Heat-bath dynamics of the paths of a 3-state Markov chain

A doubly infinite sequence of the letters a, b, c is a stationary Markov chain, whose transition matrix is [[5,0,1], [4,1,1], [1,2,3]]/6. At rate 1 each site is redrawn given all the others. Bound the generator's gap Δ in equilibrium.

All bounds are rounded outwards (lower ones down, upper ones up). The percentage width comes from the printed bounds, as does the percentage after “at least”, which is rounded down.

Minus the generator is H = Σhᵢ, with projectors hᵢ = 1 − (conditional average over site i). In each context, with a dot for that site, the odds of a:b:c are
25:0:1 in a·a
5:0:3 in a·c
20:4:1 in b·a
0:1:2 in b·b
4:1:3 in b·c
5:8:3 in c·a
0:1:3 in c·b
1:2:9 in c·c
Elsewhere its value is forced.
The moves connect all fillings of 2 or more sites, so only constants are invariant.

Path coupling gives Δ ≥ κ if a one-site difference between two copies always heals faster, by κ, than it spreads. The same update rule extends to forbidden configurations, so the copies may pass through those. The difference heals at rate 1, and spreads at the total variation by which it shifts a neighbour's law. When the site beyond is a, b, c, that is:
difference | left | right | worst total
a/b | 25/26, 4/5, 9/16 | 21/130, 1/3, 1/8 | 101/78
a/c | 35/104, 67/200, 9/16 | 135/208, 1/4, 13/24 | 63/52
b/c | 5/8, 1/2, 1/12 | 39/80, 1/12, 5/12 | 89/80
So κ = 1 − 101/78 = −23/78, which fails.

On 2 free sites (in parentheses) between fixed ones, the slowest blocks of H are
a(aa,ac,ca,cb,cc)a: [[16,−8,−8,0,0], [−200,278,0,0,−78], [−200,0,343,−104,−39], [0,0,−65,104,−39], [0,−130,−65,−104,299]]/208, characteristic polynomial x(x − 1)(x − 2)(21632x² − 43264x + 10147), eigenvalues 0, 0.271, 1, 1.73, 2
a(aa,ac,ca,cb,cc)c: [[129,−117,−12,0,0], [−195,312,0,0,−117], [−300,0,586,−52,−234], [0,0,−26,260,−234], [0,−195,−26,−52,273]]/312, characteristic polynomial x(x − 1)(x − 2)(192x² − 384x + 137), eigenvalues 0, (24 − √165)/24, 1, (24 + √165)/24, 2
b(aa,ac,ba,bb,bc,ca,cb,cc)a: eigenvalues 0, 0.379, 0.931, 1.07, 1.62, …
c(aa,ac,ba,bb,bc,ca,cb,cc)a: eigenvalues 0, 0.433, 0.942, 1.06, 1.57, …

A short certificate, checked exactly, is M = 0.5{h₁,h₂} + 0.5{h₂,h₃} + {h₁,h₃} + ΣᵢΣ_P aᵢ(P) Pᵢ ≥ 0, where h = ΣP, with one projector P for each context:
context | a₁, a₂, a₃ | 1 − Σa
a·a | 0.3, 0.6, 0.06 | 0.04
a·c | 0.3, 0.45, 0.21 | 0.04
b·a | 0.13, 0.6, 0.23 | 0.04
b·b | 0.6, 0.4, −0.04 | 0.04
b·c | 0.25, 0.5, 0.21 | 0.04
c·a | 0.1, 0.45, 0.41 | 0.04
c·b | 0.6, 0.2, 0.16 | 0.04
c·c | 0.4, 0.3, 0.26 | 0.04
The anticommutators have total weight 1 at each distance up to 2, as in H², and farther terms commute and have products ≥ 0. So the translates of M add up to at most H² − 0.04H, and Δ ≥ 0.04.

The transfer matrix on a, b, c is [[5,0,1], [4,1,1], [1,2,3]]/6. From (6x − 1)(3x − 1)(x − 1) = 0 its top eigenvalue is 1, with left vector (13, 2, 5) and right (1, 1, 1). So P(aa) = 13/24, P(ac) = 13/120, P(ba) = 1/15, P(bb) = 1/60, P(bc) = 1/60, P(ca) = 1/24, P(cb) = 1/12, P(cc) = 1/8.

Upper bounds. A test function Σₓe^(ikx)uₓ gives Δ ≤ f/S, its Dirichlet form over its variance, per site. Below, [w] is 1 where the string w occurs and 0 elsewhere. For u = [a] at k = 0, f sums probability × rate × |change|² over one direction of each move that contributes: a(c→a)a 13/720 × 25/26 × 1; a(c→a)c 13/240 × 5/8 × 1; b(b→a)a 1/90 × 4/5 × 1; b(b→a)c 1/360 × 1/2 × 1; b(c→a)a 1/360 × 4/5 × 1; b(c→a)c 1/120 × 1/2 × 1; c(b→a)a 1/18 × 5/16 × 1; c(b→a)c 1/72 × 1/12 × 1; c(c→a)a 1/48 × 5/16 × 1; c(c→a)c 1/16 × 1/12 × 1. S is the Fourier sum of the covariances at all distances, and both come from unrounded values. The best few distinct bounds from each length of string, with k the best multiple of π/2 or π/3 for each u:
u | mean | covariance at distance 0, 1, … | k | S | f | Δ ≤
[a] | 13/20 | 91/400, 143/1200, 169/3600 | 0 | 611/1000 | 0.0981 | 0.161
[c] | 1/4 | 3/16, 1/16, 1/48 | 0 | 3/8 | 0.104 | 0.278
[a] − [b] | 11/20 | 179/400, 227/1200, 251/3600 | 0 | 1039/1000 | 0.219 | 0.211
[a] − [c] | 2/5 | 37/50, 107/300, 247/1800 | 0 | 469/250 | 0.341 | 0.182
[aa] | 13/24 | 143/576, 91/576, 143/1728 | 0 | 299/360 | 177/1280 | 0.167
[cc] | 1/8 | 7/64, 3/64, 1/64 | 0 | 1/4 | 33/256 | 33/64
[aaa] | 65/144 | 0.248, 0.172, 0.110 | 0 | 3445/3456 | 0.186 | 0.187
[aac] | 13/144 | 0.0821, −169/20736, −169/20736 | π/3 | 0.0952 | 0.0595 | 0.625
Optimizing u on 2, 3, 4, 5, 6 sites (5, 13, 34, 89, 233 parameters, 0.4 s) gives Δ ≤ 0.155, 0.1462, 0.14512, 0.14493, 0.14489 at k = 0.

Lower bounds. Let εₘ be the least nonzero level of m consecutive terms with the worst fixed boundary. Terms more than 1 apart commute, so their products are ≥ 0, and ‖h‖ ≤ 1. Squaring the block and adding its translates, as Knabe did, then gives Δ ≥ (mεₘ − 1)/(m − 1), which no length below makes positive. Gosset and Mozgunov's weights j(m + 1 − j) on the terms give (28/27)(ε₆ − 3/28) at m = 6. More flexibly, a semidefinite program makes Σᵢⱼhᵢhⱼ/(m − |i − j|) − γΣhᵢ/m + Y⊗1 − 1⊗Y ≥ 0 on the block, where Y acts on the excited states of m − 1 terms, within each class of strings that they connect. Over all translates Y cancels and only distant products are missing, so H² ≥ γH and Δ ≥ γ.
m | largest matrix | εₘ ≥ | that boundary | Gosset–Mozgunov | unknowns in Y | γ | seconds
2 | 8 | 0.2713 | a…a | none | 16 | 0.0410 | 0.05
3 | 21 | 0.2068 | a…a | none | 155 | 0.133 | 0.1
4 | 55 | 0.1810 | a…a | none | 1180 | 0.1425 | 1
5 | 144 | 0.1684 | a…a | 0.0279 | 8394 | 0.14430 | 123
6 | 377 | 0.1615 | a…a | 0.0563 | – | not run | 0.6

What mattered at m = 4. Each version of that inequality is limited by a worst block state (uncertified), whose products at distance 0, 1, … add up to about the best γ, in units of its energy. With Y = 0 it has 13, 36, 37, 14% of its energy on successive terms, whereas Y forces equal shares.
version | % of its energy in the leading contexts | products by distance | γ
Y = 0 | a·a: 42, c·a: 35, a·c: 18, b·a: 3, the rest: 2 | 1.000, −1.118, 0.044, 0.001 | none
no products beyond distance 1 | a·a: 44, c·a: 36, a·c: 16, c·c: 2, the rest: 2 | 1.0000, −0.9438 | 0.0562
full | a·a: 35, c·a: 30, a·c: 24, b·a: 6, the rest: 5 | 1.000, −0.902, 0.041, 0.004 | 0.1425

So 0.14430 ≤ Δ ≤ 0.14489, a width of 0.41% of the upper bound. The level ε₆ exceeds Δ by at least 11%.